A lower bound on the ⁴P energy of Hf⁶⁵⁺ from three moments of the distance between electrons

In Hf⁶⁵⁺, N = 7 electrons move around a fixed nucleus of charge Z = 72. In atomic units their nonrelativistic Hamiltonian is H = Σ h_i + Σ 1/r_ij, with h = −½∇² − Z/r and the second sum over the 21 pairs. We bound E, the lowest energy with total spin S = 3/2, orbital angular momentum L = 1 and even parity, in the continuum and not just in a basis set. H conserves those and the z components of S and L, so we fix them all. States and levels of H always mean those of this sector. Working is shown rounded, but the final bounds have been verified in interval arithmetic from the exact integrals. Bounds on E are rounded outwards, and the windows between them come from the printed numbers. Some other working uses unrounded values, so its last digits may not match, and a number printed as zero may only be small.

Shells and pairs
The levels of h are −Z²/2n², which is −2592 for the K shell (1s) and −648 for the L shell (2s and 2p). Call everything orthogonal to them external, or X. There h ≥ −Z²/18 = −288.0. The lowest occupation of the shells is K²L⁵, with a one-electron energy of −(13/8)Z² = −8424. Its only ⁴P term comes from the configuration 1s² 2s 2p⁴.

The mean of any function of r₁₂ in a pair state is a combination of the direct and exchange radial integrals F^k and G^k of its k-th Legendre component. For Z = 1 these are:
integral | r₁₂ | 1/r₁₂ | 1/r₁₂²
F⁰(1s,1s) | 35/16 | 5/8 | 2/3
F⁰(1s,2s) | 1007/162 | 17/81 | 0.09007
G⁰(1s,2s) | −896/19683 | 16/729 | 512/10935
F⁰(1s,2p) | 2549/486 | 59/243 | 0.08833
G¹(1s,2p) | −896/2187 | 112/2187 | 256/3645
F⁰(2s,2s) | 2167/256 | 77/512 | 4/105
F⁰(2s,2p) | 2001/256 | 83/512 | 17/420
G¹(2s,2p) | −837/256 | 45/512 | 3/56
F⁰(2p,2p) | 1815/256 | 93/512 | 11/210
F²(2p,2p) | −165/256 | 45/512 | 2/21

They scale as 1/Z, Z and Z². Here are the pair states at Z = 72, with the mean number of pairs that the ⁴P term has in each.
pair | number | integrals | ⟨r₁₂⟩ | ⟨1/r₁₂⟩ | ⟨1/r₁₂²⟩
1s² ¹S | 1 | F⁰ | 0.03038 | 45.00 | 3456
1s2s ¹S | 1/2 | F⁰ + G⁰ | 0.08570 | 16.69 | 709.6
1s2s ³S | 3/2 | F⁰ − G⁰ | 0.08697 | 13.53 | 224.2
1s2p ¹P° | 2 | F⁰ + (1/3)G¹ | 0.07095 | 18.71 | 579.3
1s2p ³P° | 6 | F⁰ − (1/3)G¹ | 0.07474 | 16.25 | 336.5
2s² ¹S | 0 | F⁰ | 0.1176 | 10.83 | 197.5
2s2p ¹P° | 1/2 | F⁰ + (1/3)G¹ | 0.09342 | 13.78 | 302.4
2s2p ³P° | 7/2 | F⁰ − (1/3)G¹ | 0.1237 | 9.562 | 117.3
2p² ¹S | 1/3 | F⁰ + (2/5)F² | 0.09489 | 15.61 | 469.0
2p² ³P | 4 | F⁰ − (1/5)F² | 0.1003 | 11.81 | 172.8
2p² ¹D | 5/3 | F⁰ + (1/25)F² | 0.09811 | 13.33 | 291.3
The pairs 2s² ¹S and 2p² ¹S have the same symmetry. The element between them, −G¹(2s,2p)/√3, is 0.02622 for r₁₂ and −3.654 for 1/r₁₂.

The upper bound
Summed over the pairs, the repulsion is 45.00 + (1/2)·16.69 + (3/2)·13.53 + 2·18.71 + 6·16.25 + (1/2)·13.78 + (7/2)·9.562 + (1/3)·15.61 + 4·11.81 + (5/3)·13.33 = 323.6, so the hydrogenic state has the energy −8100.4. With Z − q in place of Z in its orbitals, it has −(13/8)(Z² − q²) + 4.495(Z − q). That is least at q = 1.38, and gives E ≤ −8103.4. Hydrogenic orbitals with the separate charges 71.6 for 1s, 70.3 for 2s and 69 for 2p, made orthogonal in order of n, give E ≤ −8105.6.

A first lower bound
Bazley's inequality says that 1/r₁₂ ≥ Π(Π r₁₂ Π)⁻¹Π for any projector Π on pair states. For each pair we may choose Π according to where the other electrons are, since that commutes with everything that acts on the pair. Take Π to project on the KK, KL or LL pair states, whichever makes the number of K electrons 2. The resulting Hamiltonian conserves the occupation of the shells. With two K electrons, each pair within the K and L shells keeps a repulsion of 1/⟨r₁₂⟩. The exception is 2s² ¹S with 2p² ¹S, whose 2 × 2 matrix has to be inverted. That gives them 9.064 and 11.23, with −2.504 between them. All other pairs keep nothing.

In K²L⁵ the repulsion kept is 32.91 + (1/2)·11.67 + (3/2)·11.50 + 2·14.09 + 6·13.38 + (1/2)·10.70 + (7/2)·8.084 + (1/3)·11.23 + 4·9.974 + (5/3)·10.19 = 258.7, which gives an energy of −8165.3. In K²L⁴X, the K and L electrons must have spin 1 or 2. Of such terms, 1s² 2s² 2p² with 1s² 2p⁴ ³P keeps the least repulsion, 32.91 + 11.67 + 3·11.50 + 14.09 + 3·13.38 + 9.064 + 10.70 + 3·8.084 + 9.974 = 187.3 in 1s² 2s² 2p², likewise 202.0 in 1s² 2p⁴, and −1.4 between them. The lower eigenvalue of that matrix is 187.2. In the same way, each other occupation that occurs in the sector has a floor under its energy.
occupation | one-electron energy ≥ | lowest term | repulsion kept | floor
K²L⁴X | −8064.0 | 1s² 2s² 2p² with 1s² 2p⁴ ³P | 187.2 | −7876.8
K²L³X² | −7704.0 | 1s² 2s² 2p with 1s² 2p³ ²P° | 132.4 | −7571.6
KL⁶ | −6480.0 | – | 0 | −6480.0
KL⁵X | −6120.0 | – | 0 | −6120.0
KL⁴X² | −5760.0 | – | 0 | −5760.0
L⁶X | −4176.0 | – | 0 | −4176.0
L⁵X² | −3816.0 | – | 0 | −3816.0
Of the remaining occupations that symmetry doesn't rule out, K²L²X³ has the lowest floor, −7256.4.
Every floor is higher, so E ≥ −8165.3.

Spending the spare energy
The other occupations have energy to spare, and we can trade it for more repulsion in the lowest one. Write V = 1/r₁₂, W = Π(Π r₁₂ Π)⁻¹Π and Q = 1 − Π. Bazley's inequality loses Δ = ΠVΠ − W. For any operator Y, expanding (1 − r₁₂Y)†V(1 − r₁₂Y) ≥ 0 gives V ≥ Y + Y† − Y†r₁₂Y. With Y = (1 − τ)W + τVΠ, that is V ≥ ΠVΠ − (1 − τ)²Δ + τ(QVΠ + ΠVQ). The last term takes the pair out of Π, and we remove it by completing a square with any κ > 0:
V ≥ ΠVΠ − (1 − τ)²Δ − τ²σ²/κ − κQ, where σ² = ΠV²Π − (ΠVΠ)².
The best τ is Δκ/(Δκ + σ²), which recovers τΔ. In return, a pair that is outside Π now attracts with strength κ. We use this only where the other electrons' shells are those of K²L⁵ less a pair in Π, with its own κ and τ for KK, KL and LL pairs, and keep Bazley's inequality elsewhere.

For example, 1s2p ³P° has Δ = 16.25 − 1/0.07474 = 2.87 and σ² = 336.5 − 16.25² = 72.4. For small κ a class of pairs recovers about κΔ²/σ². Summed over the pairs:
pairs | Δ | σ² | Δ²/σ²
KK | 12.1 | 1431 | 0.10
KL | 32.0 | 1170 | 0.88
LL | 20.8 | 540 | 0.80

Each other occupation pays for every pair whose removal leaves the same shells as removing a pair from K²L⁵. Its spare energy, the height of its floor above −8165.3, has to cover both that payment and the gain in the bound.
occupation | spare energy | payment
K²L⁴X | 288.4 | 2κ_KL + 4κ_LL
K²L³X² | 593.7 | κ_LL
KL⁶ | 1685 | 6κ_KK + 15κ_KL
KL⁵X | 2045 | κ_KK + 5κ_KL
KL⁴X² | 2405 | κ_KL
L⁶X | 3989 | 6κ_KK
L⁵X² | 4349 | κ_KK

The occupation with the least to spare for each payment is K²L⁴X. A unit of its spare energy buys at first 0.88/2 = 0.44 from KL pairs or 0.80/4 = 0.20 from LL pairs. It pays nothing for KK pairs, so only the other occupations limit κ_KK. We optimize the prices in several forms, to two digits, and note which occupation has the least left over.
form | κ_KK | κ_KL | κ_LL | least left over | gain
all equal | 42 | 42 | 42 | K²L⁴X | 33.1
only KK pairs | 270 | 0 | 0 | KL⁶ | 8.4
only KK and KL pairs | 81 | 78 | 0 | KL⁶ | 26.7
only KK and LL pairs | 270 | 0 | 66 | K²L⁴X | 23.3
all free | 130 | 57 | 34 | K²L⁴X | 37.6

The proof
KK pairs: σ²/κ is 1431/130 = 11.0, so take τ = 0.52 ≈ 12.1/(12.1 + 11.0). The loss is 0.48²·12.1 + 0.52²·11.0 = 5.76.
KL pairs: σ²/κ is 1170/57 = 20.5, so take τ = 0.61 ≈ 32.0/(32.0 + 20.5). The loss is 0.39²·32.0 + 0.61²·20.5 = 12.5.
LL pairs: σ²/κ is 540/34 = 15.9, so take τ = 0.57 ≈ 20.8/(20.8 + 15.9). The loss is 0.43²·20.8 + 0.57²·15.9 = 8.99.
So K²L⁵ keeps a repulsion of 323.6 − 27.3 = 296.3, for an energy of −8127.7. After paying, the lowest other floors are −7876.8 − 2·57 − 4·34 = −8126.8 for K²L⁴X, −6480.0 − 6·130 − 15·57 = −8115.0 for KL⁶ and −7571.6 − 34 = −7605.6 for K²L³X².

Result
−8127.7 ≤ E ≤ −8105.6. The window of 22.1 is 6.8% of the hydrogenic state's repulsion, where Bazley's inequality alone left 59.7.